The low levels of NeH₃¹²⁺ as a centred triangle

Nucleus 1 (charge 10) is at (0,0,0); nuclei 2–4 (charge 1) are at height z = 0, 2 from the z axis, at azimuths 0°, 120° and 240°. They are held fixed. An electron in ℝ³, at distances r₁, …, r₄ from them, has H = −½Δ − 10/r₁ − 1/r₂ − 1/r₃ − 1/r₄ in atomic units. Which levels lie below −6.125, and in what order?

Bounds are rounded outwards (lower ones down, upper ones up). Gaps come from the printed bounds.

The point group D₃h makes the sites within {2–4} equivalent. Its 6 symmetry sectors are named here by a function that belongs to each, about the centroid, (s) being the invariant one and φ the azimuth; (x,y) and (xz) are 2-fold. The second level of (s) is called 2(s). One s orbital on each of the 4 sites spans 2×(s) and (x,y), and the 12 p orbitals span (s), 3×(x,y), 2×(z), (xz) and (sin 3φ).

Charge 10 alone has shells at −50, −25/2 and −50/9, and the others add −1.50 at its site. First-order perturbation theory within each shell is uncertified, and its states, described in brackets, needn't resemble the true ones. Matched to each sector's levels by rank, it puts 1(s) (1s) near −51.50, 1(x,y) (2p) near −14.01, 2(s) (2s) near −14.00, 1(z) (2p) near −13.98, 2(x,y) (mostly 3d) near −7.201, 3(s) (mostly 3s) near −7.139, 3(x,y) (mostly 3p) near −7.030, 1(xz) (3d) near −7.005, 2(z) (3p) near −6.921 and 4(s) (mostly 3d) near −6.913.

By Birman–Schwinger, the levels below −(3.5)²/2 are as many as the eigenvalues above 3.5 of Σ ZᵢPᵢₙ/n, where Zᵢ is site i's charge and Pᵢₙ projects on its shell n of Sturmians (hydrogen orbitals with exponent 3.5) in the inner product of −½Δ + 6.125. Past shell N, replacing 1/n by 0 can only lower that count, and by 1/(N+1) only raise it. The larger count is finite once 13/(N+1) < 3.5, from N = 3 on. Interval arithmetic gives these numbers of levels in each sector, and of states in all:
N | (s) | (x,y) | (z) | (xz) | others | states | time
2 | ≥2 | ≥1 | ≥1 | ≥0 | ≥0 | ≥5 | 7 ms
3 | 3–5 | 2–4 | 1–2 | 0–1 | 0 | 8–17 | 20 ms
4 | 3–4 | 2–3 | 1–2 | 0–1 | 0 | 8–14 | 20 ms
6 | 4 | 3 | 2 | 1 | 0 | 14 | 30 ms
So exactly 14 states, not counting spin, lie below −6.125.

Moving the exponent from 3.5 until a count changes encloses each level E.
level | N=4 (70 ms) | N=8 (0.2 s) | N=16 (3.9 s) | functions | last gap/(−E)
1(s) | [−56.2, −49.9] | [−53.4, −50.0] | [−52.0, −50.8] | 618 | 2%
2(s) | [−15.7, −12.6] | [−14.60, −13.72] | [−14.21, −13.81] | 618 | 3%
3(s) | [−8.05, −6.30] | [−7.41, −7.02] | [−7.26, −7.13] | 618 | 2%
4(s) | [−7.75, −5.71] | [−7.06, −6.69] | [−6.957, −6.876] | 618 | 1%
1(x,y) | [−15.7, −12.5] | [−14.4, −13.2] | [−14.06, −13.90] | 1086 | 1%
2(x,y) | [−8.04, −6.31] | [−7.42, −6.97] | [−7.259, −7.196] | 1086 | 0.9%
3(x,y) | [−7.82, −6.08] | [−7.18, −6.73] | [−7.058, −6.984] | 1086 | 1%
1(z) | [−15.7, −12.5] | [−14.4, −13.2] | [−14.03, −13.86] | 519 | 1%
2(z) | [−7.81, −6.03] | [−7.19, −6.60] | [−6.98, −6.84] | 519 | 2%
1(xz) | [−7.79, −5.89] | [−7.10, −6.74] | [−7.014, −6.991] | 905 | 0.3%
Of 35 pairs of levels in different sectors, these columns order 19, 19 and 29. N = 16 proves 1(s) < (2(s), 1(x,y), 1(z), not fully ordered) < (3(s), 2(x,y), overlapping) < (3(x,y), 1(xz), overlapping) < (2(z), 4(s), overlapping).

The counts are also what Lehmann's method needs. If (H−λ)(H+6.125) is negative on the span of m independent trial functions of a sector, the top m of its counted levels lie above λ. With Ritz's upper bounds, even-tempered s, p, d and f Gaussians of that symmetry give
1(s) in [−51.5016, −51.4999], 2(s) in [−14.0022, −14.0001], 3(s) in [−7.191, −7.176] and 4(s) in [−6.931, −6.918] (122 functions, 2.6 s);
1(x,y) in [−14.0124, −14.0112], 2(x,y) in [−7.2449, −7.2353] and 3(x,y) in [−7.047, −7.034] (135 functions, 5.1 s);
1(z) in [−13.9787, −13.9774] and 2(z) in [−6.957, −6.925] (51 functions, 1.3 s);
1(xz) in [−7.020, −7.007] (58 functions, 2.7 s).
Taking the better of each pair of bounds, 1(s) < 1(x,y) < 2(s) < 1(z) < 2(x,y) < 3(s) < 3(x,y) < 1(xz) < (2(z), 4(s), overlapping).

The first excitation, to 1(x,y), costs between 37.4 and 37.5. Among the pairs of levels in different sectors that the first-order estimate orders, these bounds confirm 34 and reverse none.

With all lengths times 0.5, N = 16 gives 1(s) in [−53.18, −52.73], 1(x,y) in [−15.598, −15.569], 2(s) in [−15.60, −15.39], 1(z) in [−15.335, −15.304], 2(x,y) in [−8.803, −8.789], 3(s) in [−8.460, −8.403], 3(x,y) in [−8.030, −8.004], 1(xz) in [−8.0761, −8.0735], 2(z) in [−7.739, −7.703] and 4(s) in [−7.784, −7.690]. So on the way 3(x,y) crosses 1(xz).